Proving Temple's hypothesis for ¹Σg⁺, ³Σu⁺ and ¹Σu⁺ in He₂H₂⁴⁺ (line, R = 2.5 bohr)

Two electrons move in the continuum around fixed nuclei: He(1), H(1), H(2) and He(2) lie on a line in that order, with spacing R, where R = 2.5. In atomic units Ĥ = h₁ + h₂ + 1/r₁₂, with h = −∇²/2 − 2/r_He(1) − 1/r_H(1) − 1/r_H(2) − 2/r_He(2). Energies omit the nuclear repulsion, 1/2.5 + 2·2/2.5 + 2·2/5 + 4/7.5 ≈ 3.333. The point group is D∞h, of whose rotations about the z axis only multiples of 45° are used to sort the states. In each of the sectors ¹Σg⁺ (totally symmetric), ³Σu⁺ (transforming like z) and ¹Σu⁺, the levels are E₀ ≤ E₁ ≤ …, with each multiplet counted once. How much repulsion must a bound on E₁ keep for Temple's inequality to bound E₀?

Bounds are rounded outwards (lower ones and ρ down, upper ones up). Gaps and widths come from the printed numbers, and the gaps are rounded up.

For a normalized ψ of K symmetrized correlated Gaussians, λ = ⟨Ĥ⟩ is an upper bound and r = (Ĥ − λ)ψ is the residual. If λ < ρ ≤ E₁, then (Ĥ − E₀)(Ĥ − ρ) ≥ 0, which gives Temple's E₀ ≥ λ − ‖r‖²/(ρ − λ). Even with half its kinetic energy, h is certified to stay above −6.7. So with T the electrons' kinetic energy and any s > 0, Ĥ + c ≥ (T + s)/2 for c = 13.4 + s/2. Dividing the product by Ĥ + c discounts the residual's short wavelengths, and gives the weighted bound E₀ ≥ λ − μ(ρ + c)/(ρ − λ) for a certified μ ≥ 2⟨r|(T + s)⁻¹|r⟩. Both norms are rounded up far enough to cover the rounding of λ.

The states of h below −0.84 are counted by the eigenvalues above 1 of its Birman–Schwinger kernel. Expanding that in 2024 Sturmians, with a bound on the rest, shows that eigenvalue number 24 is at most 0.996, so there are only 23: 5×σg + 4×σu + 3×πu + 2×πg + δg + δu. Gaussian orbitals |i⟩ approximate those, and πg + σu + σg + πu more, marked °, allow for correlation. Bounds on their residuals prove h ≥ Σ eᵢ|i⟩⟨i| − 0.84(1 − P), where P projects on all 29. These are the main ones used below, with their radius about the centre of charge, their mean inverse distance from each kind of centre (which shows where they sit) and their e:

orbital | √⟨r²⟩ | ⟨1/r_He(1)⟩ | ⟨1/r_H(1)⟩ | e
1σg | 3.77 | 1.05 | 0.31 | −2.8811
1σu | 3.77 | 1.05 | 0.31 | −2.8806
2σg | 1.83 | 0.32 | 0.78 | −2.1130
2σu | 2.23 | 0.36 | 0.76 | −1.8756
3σg | 3.1 | 0.40 | 0.45 | −1.2701
4σg | 4.2 | 0.28 | 0.32 | −1.2006
3σu | 4.9 | 0.33 | 0.25 | −1.1586
5σg | 4.7 | 0.30 | 0.29 | −1.0579
4σu | 4.4 | 0.33 | 0.41 | −1.0344
5σu° | 3.9 | 0.61 | 0.45 | −0.7172

Without repulsion a configuration has its bare energy, the sum of its e. A state with an electron outside P is only known to lie above −2.8811 − 0.84 = −3.7211, a ceiling on every bound from these orbitals. Bazley's projection restores part of the repulsion: by Cauchy–Schwarz, 1/r₁₂ is at least the operator that is (Q r₁₂ Q)⁻¹ on a set Q of configurations and 0 elsewhere, so that replacement lowers every level. A bound is set either by an eigenvalue of the matrix inside Q or by something left outside. Q starts from the lowest two configurations. Each later step adds the lowest one outside if that holds the bound down, and otherwise the one that gains most at that step. The first few give a certificate: with their bare energies D on a diagonal and a rounded matrix M ≥ Q r₁₂ Q, completing squares in D + M⁻¹ − x leaves as many negative ones as there are eigenvalues below x. That is done with the exact M⁻¹ and shown rounded, without terms under 0.0005, and rounding M and x can leave it a little below the table's row for the same configurations. The conclusions use each table's last row, and not these short certificates. Each table also shows how far below λ the two bounds on E₀ fall with that ρ, rounded up.

¹Σg⁺ has 6·7/2 (σg⊗σg) + 5·6/2 (σu⊗σu) + 4·5/2 (πu⊗πu) + 3·4/2 (πg⊗πg) + 1·2/2 (δg⊗δg) + 1·2/2 (δu⊗δu) = 54 configurations. With K = 128 (26 s), λ = −5.61837693, ‖r‖² = 0.0807, s = 5, c = 15.9 and μ = 5.42×10⁻⁷.

added to Q | its bare energy | ρ set by | ρ | ρ − λ | Temple gap | weighted gap
nothing |  | (1σu)² | −5.762 | −0.14362307 | no bound | no bound
(1σg)² | −2.8811 − 2.8811 = −5.7622 | Q's matrix | −5.528 | 0.09037693 | 0.893 | 0.00006221
(1σu)² | −2.8806 − 2.8806 = −5.7612 | 1σg 2σg | −4.995 | 0.62337693 | 0.130 | 0.00000949
1σg 2σg | −2.8811 − 2.1130 = −4.9941 | Q's matrix | −4.877 | 0.74137693 | 0.109 | 0.00000806
1σu 3σu | −2.8806 − 1.1586 = −4.0392 | Q's matrix | −4.872 | 0.74637693 | 0.109 | 0.00000801
1σg 4σg | −2.8811 − 1.2006 = −4.0817 | Q's matrix | −4.867 | 0.75137693 | 0.108 | 0.00000796
1σg 5σg | −2.8811 − 1.0579 = −3.9390 | Q's matrix | −4.863 | 0.75537693 | 0.107 | 0.00000792
all 54 |  | Q's matrix | −4.832 | 0.78637693 | 0.103 | 0.00000763

In this order it takes one configuration to lift ρ above λ. For the first three, with x = −4.884:

rows of M | rows of M⁻¹, to four decimals | diagonal of D + M⁻¹ − x
4.27  −3.14  0.09 | 0.5122  0.3787  0.0240 | −0.3660
−3.14  4.27  −0.37 | 0.3787  0.5162  0.0400 | −0.3610
0.09  −0.37  3.92 | 0.0240  0.0400  0.2583 | 0.1482

The quadratic form is about −0.366(v₁ − 1.035v₂ − 0.066v₃)² + 0.150(v₃ + 0.433v₂)² + 0.0027v₂². Outside Q nothing is below 1σu 2σu at −4.7562, so E₁ ≥ −4.884, against the table's −4.877.

³Σu⁺ has 6·5 (σg⊗σu) + 4·3 (πu⊗πg) + 1·1 (δg⊗δu) = 43 configurations. With K = 128 (27 s), λ = −5.61837663, ‖r‖² = 0.0789, s = 5, c = 15.9 and μ = 4.42×10⁻⁷.

added to Q | its bare energy | ρ set by | ρ | ρ − λ | Temple gap | weighted gap
nothing |  | 1σu 2σg | −4.994 | 0.62437663 | 0.127 | 0.00000773
1σg 1σu | −2.8811 − 2.8806 = −5.7617 | 1σu 2σg | −4.994 | 0.62437663 | 0.127 | 0.00000773
1σu 2σg | −2.8806 − 2.1130 = −4.9936 | 1σg 2σu | −4.757 | 0.86137663 | 0.0916 | 0.00000572
1σg 2σu | −2.8811 − 1.8756 = −4.7567 | Q's matrix | −4.742 | 0.87637663 | 0.0901 | 0.00000563
2σg 2σu | −2.1130 − 1.8756 = −3.9886 | Q's matrix | −4.741 | 0.87737663 | 0.0900 | 0.00000563
2σg 4σu | −2.1130 − 1.0344 = −3.1474 | Q's matrix | −4.740 | 0.87837663 | 0.0899 | 0.00000562
2σg 5σu° | −2.1130 − 0.7172 = −2.8302 | Q's matrix | −4.740 | 0.87837663 | 0.0899 | 0.00000562
all 43 |  | Q's matrix | −4.738 | 0.88037663 | 0.0897 | 0.00000561

Dropping the repulsion already gives ρ > λ. For the first three, with x = −4.743:

rows of M | rows of M⁻¹, to four decimals | diagonal of D + M⁻¹ − x
7.40  −0.33  0.35 | 0.1359  0.0084  −0.0092 | −0.8828
−0.33  3.97  −1.25 | 0.0084  0.2797  0.0863 | 0.0291
0.35  −1.25  4.02 | −0.0092  0.0863  0.2764 | 0.2627

The quadratic form is about −0.883(v₁ − 0.010v₂ + 0.010v₃)² + 0.263(v₃ + 0.328v₂)² + 0.0010v₂². Outside Q nothing is below 1σu 3σg at −4.1507, so E₁ ≥ −4.743, against the table's −4.742.

¹Σu⁺ has 6·5 (σg⊗σu) + 4·3 (πu⊗πg) + 1·1 (δg⊗δu) = 43 configurations. With K = 256 (84 s), λ = −4.768239, ‖r‖² = 0.101, s = 5, c = 15.9 and μ = 4.52×10⁻⁶.

added to Q | its bare energy | ρ set by | ρ | ρ − λ | Temple gap | weighted gap
nothing |  | 1σu 2σg | −4.994 | −0.225761 | no bound | no bound
1σg 1σu | −2.8811 − 2.8806 = −5.7617 | Q's matrix | −4.870 | −0.101761 | no bound | no bound
1σu 2σg | −2.8806 − 2.1130 = −4.9936 | 1σg 2σu | −4.757 | 0.011239 | 8.99 | 0.004482
1σg 2σu | −2.8811 − 1.8756 = −4.7567 | Q's matrix | −4.726 | 0.042239 | 2.40 | 0.001196
1σg 5σu° | −2.8811 − 0.7172 = −3.5983 | Q's matrix | −4.725 | 0.043239 | 2.34 | 0.001169
1σu 5σg | −2.8806 − 1.0579 = −3.9385 | Q's matrix | −4.724 | 0.044239 | 2.29 | 0.001142
1σg 3σu | −2.8811 − 1.1586 = −4.0397 | Q's matrix | −4.723 | 0.045239 | 2.24 | 0.001117
all 43 |  | Q's matrix | −4.717 | 0.051239 | 1.98 | 0.000987

In this order it takes two configurations to lift ρ above λ. For the first three, with x = −4.727:

rows of M | rows of M⁻¹, to four decimals | diagonal of D + M⁻¹ − x
1.122  −0.199  −0.178 | 0.9135  0.0681  0.0640 | −0.1212
−0.199  3.907  −1.315 | 0.0681  0.2934  0.1011 | 0.0268
−0.178  −1.315  3.938 | 0.0640  0.1011  0.2906 | 0.2609

The quadratic form is about 0.261(v₃ + 0.245v₁ + 0.387v₂)² − 0.137(v₁ − 0.316v₂)² + 0.0014v₂². Outside Q nothing is below 1σu 3σg at −4.1507, so E₁ ≥ −4.727, against the table's −4.726.

Below, E₀ is enclosed by λ and the smallest gap. Separate Ritz calculations bound E₁ from above. The width of E₀'s enclosure is given relative to the ionization energy (the ion's ground energy, from a separate trial function, less this level's upper bound: −2.878 + 5.618 = 2.740 for ¹Σg⁺, −2.878 + 5.618 = 2.740 for ³Σu⁺, −2.878 + 4.768 = 1.890 for ¹Σu⁺).

sector | leading configurations of E₀ → E₁ (uncertified) | E₀ | width | E₁ | E₁ − E₀
¹Σg⁺ | (1σg)² (50%) → 1σg 2σg (70%) | [−5.61838456, −5.61837693] | 0.00028% | [−4.832, −4.759] | [0.786, 0.860]
³Σu⁺ | 1σg 1σu (over 99%) → 1σu 2σg (89%) | [−5.61838224, −5.61837663] | 0.00020% | [−4.738, −4.731] | [0.880, 0.888]
¹Σu⁺ | 1σu 2σg (71%) → 1σg 1σu (54%) | [−4.769226, −4.768239] | 0.052% | [−4.717, −4.652] | [0.051, 0.118]

The second Ritz value of ψ's Gaussians, −4.741 in ¹Σg⁺ and −4.729 in ³Σu⁺, is above E₁ and would be a false ρ. The lowest triplet is ³Σu⁺, as the same methods give ³Σg⁺ ≥ −4.7399, ³Πu ≥ −4.1080, ³Πg ≥ −4.1069 and at least −3.7211 in every other sector.